Anticommutation bounds for the Γ model on a 6-site fragment of the face-centred cubic lattice

With Pauli matrices X, Y, Z on 6 sites, H is the sum of
YᵢZⱼ + ZᵢYⱼ on i–j = 1–2, 3–4
XᵢZⱼ + ZᵢXⱼ on i–j = 1–3, 4–6
XᵢYⱼ + YᵢXⱼ on i–j = 2–3, 4–5
Bound its lowest eigenvalue E₀.

Bounds, including those on the stars' eigenvalues, are rounded outwards (lower ones down, upper ones up). Percentages come from the printed bounds.

The 12 terms alone give E₀ ≥ −12×1 = −12. If strings P anticommute in pairs, (Σ cP)² = Σ c². Split H into such groups, and add up their minima:
  Y₁Z₂ + Y₂X₃ ≥ −√2
  Z₁Y₂ + X₁Z₃ + X₂Y₃ ≥ −√3
  Y₃Z₄ + X₄Z₆ + Y₄X₅ ≥ −√3
  Z₃Y₄ + Z₄X₆ + X₄Y₅ ≥ −√3
  Z₁X₃ ≥ −1
So E₀ ≥ −√2 − 3×√3 − 1 ≥ −7.611.

Halving some terms between two groups does better:
  0.5Y₁Z₂ + 0.5X₁Z₃ + Y₂X₃ ≥ −√1.5
  0.5Y₁Z₂ + Z₁X₃ + 0.5X₂Y₃ ≥ −√1.5
  Z₁Y₂ + 0.5X₁Z₃ + 0.5X₂Y₃ ≥ −√1.5
  Y₃Z₄ + X₄Z₆ + Y₄X₅ ≥ −√3
  Z₃Y₄ + Z₄X₆ + X₄Y₅ ≥ −√3
So E₀ ≥ −3×√1.5 − 2×√3 ≥ −7.139.

Or split H into stars, each with half of each of one site's bonds. Their lowest eigenvalues are at least −1.367 for {1,2}, −1.708 for {3,4} and −1 for {5,6}, so E₀ ≥ −8.15.

From above, take a stabilizer state with Y₁Z₂ = Z₁Y₂ = X₄Z₆ = Z₄X₆ = −1. The other 8 terms average 0, as each anticommutes with one of these (Y₃Z₄ with X₄Z₆, Z₃Y₄ with X₄Z₆, X₁Z₃ with Y₁Z₂, Z₁X₃ with Y₁Z₂, X₂Y₃ with Y₁Z₂, Y₂X₃ with Y₁Z₂, X₄Y₅ with Z₄X₆, Y₄X₅ with X₄Z₆). So E₀ ≤ −4×1 = −4.

Diagonalization certifies −6.00639 ≤ E₀ ≤ −6.00638. Relative to that upper bound, the groups are 19% off, the stars 36% and the stabilizer state 33%. A moment bound minimizes ⟨H⟩ requiring only ⟨O†O⟩ ≥ 0, for O in the span of 1 and:
  the 18 single Paulis (75 moments after symmetry): E₀ ≥ −10.501, 75% off
  the 12 terms, knowing only which anticommute (Lovász): E₀ ≥ −7.111, 18% off
  the terms, with their true products (51 moments): E₀ ≥ −6.197, 3.2% off
  + all strings on a site or bond (362 moments): E₀ ≥ −6.155, 2.5% off
  + products of touching terms (492 moments, 0.1 s): E₀ ≥ −6.0138, 0.12% off
  + products of any two terms (538 moments, 0.5 s): E₀ ≥ −6.00639, <0.001% off

Uncertified means of each type of term:
term | Lovász | last relaxation | a ground state
YZ | −0.508 | −0.540 | −0.540
ZY | −0.667 | −0.458 | −0.458
XZ | −0.503 | −0.545 | −0.545
ZX | −0.686 | −0.457 | −0.457
XY | −0.503 | −0.545 | −0.545
YX | −0.686 | −0.457 | −0.457